Building a superpotential for a sum of two powers, one function at a time

In the continuum in three dimensions, H = −∇² + V(r) (ħ = 1, mass ½), with V(r) = r − 1/√r. Bound the lowest level E with ℓ = 0 and with ℓ = 1 by factorizing H. Errors are relative to the kinetic energy.

Bounds are rounded outwards (lower ones down, upper ones up). Errors come from the printed numbers, unless stated otherwise.

For ℓ = 0 and any φ(r), let A = d/dr − 1/r + φ. On reduced radial functions H = A†A + L, where L = V + φ′ + 2φ/r − φ², so E ≥ inf L (Barta), as A†A ≥ 0. If the solution of Au = 0 has a finite norm and energy, it gives the upper bound ⟨L⟩. Maximizing inf L is a convex problem. Of 33 candidate terms, each step adds the one that does best and can be rounded and proved in interval arithmetic, with near ties going to the shorter formula. A few of the others, picked by rank, are compared with it, using unrounded and uncertified optima. The tables give each step's bounds, L at a few radii, and the time to round and prove the lower bound. Errors are measured from the middle of the node count's interval.

1. Alone, √r leaves an error of 10%. Using √(0.5 + r) instead would make it 2.1 times as large, and using a constant instead would make it 5.1 times as large. With φ = 0.8√r, L = 1/√r + 0.36r ≥ 1.344, tightest at r ≈ 1.2. Here u = r exp(−8r^(3/2)/15).
2. Adding r/(25 + r²) removes 90% of the error. That gain would be 98% as large with r/√(25 + r²), under 1% with e^(−r) and under 1% with 1/r. With φ = 0.52√r + 6.4r/(25 + r²), L = 0.3/√r + 0.7296r + 19.2/(25 + r²) − 6.656r^(3/2)/(25 + r²) − 53.76r²/(25 + r²)² ≥ 1.4284, tightest at r ≈ 0.69 and 2.0. Here u = r (25 + r²)^(−3.2) exp(−26r^(3/2)/75).
3. Adding r e^(−r²) removes 52% of the error. That gain would be 31% as large with r/√(25 + r²), under 1% with a constant and under 1% with 1/r. With φ = 0.45√r + 7.826r/(25 + r²) + 0.037r e^(−r²), L = 0.125/√r + 0.7975r + 23.478/(25 + r²) − 7.0434r^(3/2)/(25 + r²) − 76.898276r²/(25 + r²)² + 0.111e^(−r²) − 0.0333r^(3/2) e^(−r²) − 0.074r²e^(−r²) − 0.579124r²e^(−r²)/(25 + r²) − 0.001369r²e^(−2r²) ≥ 1.4333, tightest at r ≈ 0.36, 1.1 and 2.1.
4. Adding r e^(−0.04r²) removes 46% of the error. That gain would be 27% as large with r/√(25 + r²). With φ = 0.46√r + 16r/(25 + r²) + 0.032r e^(−r²) − 0.3347r e^(−0.04r²), φ′ = 0.23/√r − 16(5 + r)(r − 5)/(25 + r²)² + 0.032(1 − 2r²)e^(−r²) + 0.013388(2r² − 25)e^(−0.04r²) and L ≥ 1.4354, tightest at r ≈ 0.98 and 2.5.
5. Adding r/(1 + r²) removes 44% of the error. That gain would be 99% as large with r e^(−r). With φ = 0.447√r + 17.4r/(25 + r²) + 0.02r e^(−r²) − 0.3874r e^(−0.04r²) + 0.0287r/(1 + r²), φ′ = 0.2235/√r − 17.4(5 + r)(r − 5)/(25 + r²)² + 0.02(1 − 2r²)e^(−r²) + 0.015496(2r² − 25)e^(−0.04r²) − 0.0287(1 + r)(r − 1)/(1 + r²)² and L ≥ 1.4365, tightest at r ≈ 1.1 and 2.2.

A validated node count gives 1.43787348 < E < 1.43787349, with a kinetic energy near 0.941.
step | lower | error | upper | error | L(0.2) | L(0.75) | L(1.3) | L(2.1) | L(3) | time
1 | 1.344 | 10% | 1.4413 | 0.36% | 2.308 | 1.425 | 1.345 | 1.446 | 1.657 | 10 ms
2 | 1.4284 | 1.0% | 1.43812 | 0.026% | 1.5563 | 1.4293 | 1.4338 | 1.4292 | 1.4909 | 50 ms
3 | 1.4333 | 0.49% | 1.43809 | 0.023% | 1.4466 | 1.4354 | 1.4339 | 1.4335 | 1.4800 | 0.1 s
4 | 1.4354 | 0.26% | 1.4378781 | 0.00049% | 1.4642 | 1.4360 | 1.4370 | 1.4374 | 1.4428 | 0.2 s
5 | 1.4365 | 0.15% | 1.4378778 | 0.00046% | 1.4495 | 1.4374 | 1.4369 | 1.4366 | 1.4474 | 0.3 s

Refitting without one term multiplies the final unrounded error by ∞ (√r), 5.0 (r/(25 + r²)), 2.0 (r e^(−r²)), 3.2 (r e^(−0.04r²)) and 1.8 (r/(1 + r²)). At step 5 the dual optimum (uncertified), the lowest-energy distribution that these terms can't rule out, puts probabilities 0.1011, 0.5222, 0.3750 and 0.0017 at r ≈ 0.3911, 1.068, 2.166 and 6.283. Its ⟨r⟩ ≈ 1.42 and ⟨V⟩ ≈ 0.498 compare with the true 1.42 and 0.497.

For ℓ = 1, L = V + φ′ + 4φ/r − φ².

1. Alone, √r leaves an error of 7.6%. Using √(0.5 + r) instead would make it 1.6 times as large, and using a constant instead would make it 3.9 times as large. With φ = 0.76√r, L = 2.42/√r + 0.4224r ≥ 2.555, tightest at r ≈ 2.0. Here u = r² exp(−38r^(3/2)/75).
2. Adding r/√(25 + r²) removes 94% of the error. That gain would be 96% as large with r e^(−r). With φ = 0.39√r + 1.363r/√(25 + r²), L = 0.755/√r + 0.8479r + 6.815/√(25 + r²) − 1.06314r^(3/2)/√(25 + r²) − 1.857769r²/(25 + r²) − 1.363r²/(25 + r²)^(3/2) ≥ 2.6442, tightest at r ≈ 1.3 and 2.6. Here u = r² exp(−0.26r^(3/2) − 1.363√(25 + r²)).
3. Adding r/√(0.25 + r²) removes 50% of the error. That gain would be 47% as large with r e^(−r). With φ = √r + 0.1r/√(25 + r²) − 0.4034r/√(0.25 + r²), φ′ = 0.5/√r + 2.5/(25 + r²)^(3/2) − 0.8068/(1 + 4r²)^(3/2) and L ≥ 2.6468, tightest at r ≈ 1.2 and 2.5.

A validated node count gives 2.6494123 < E < 2.6494124, with a kinetic energy near 1.24.
step | lower | error | upper | error | L(0.6) | L(1.4) | L(2.1) | L(2.9) | L(4) | time
1 | 2.555 | 7.6% | 2.6542 | 0.39% | 3.378 | 2.637 | 2.557 | 2.646 | 2.900 | 8 ms
2 | 2.6442 | 0.42% | 2.64952 | 0.0087% | 2.7084 | 2.6444 | 2.6454 | 2.6460 | 2.6971 | 80 ms
3 | 2.6468 | 0.21% | 2.649437 | 0.0020% | 2.7126 | 2.6474 | 2.6472 | 2.6476 | 2.6573 | 0.1 s

At step 3 the dual optimum (uncertified), the lowest-energy distribution that these terms can't rule out, puts probabilities 0.306 and 0.694 at r ≈ 1.13 and 2.56. Its ⟨r⟩ ≈ 2.12 and ⟨V⟩ ≈ 1.40 compare with the true 2.13 and 1.41.

These factorizations alone put the excitation energy between 1.2089 and 1.2130.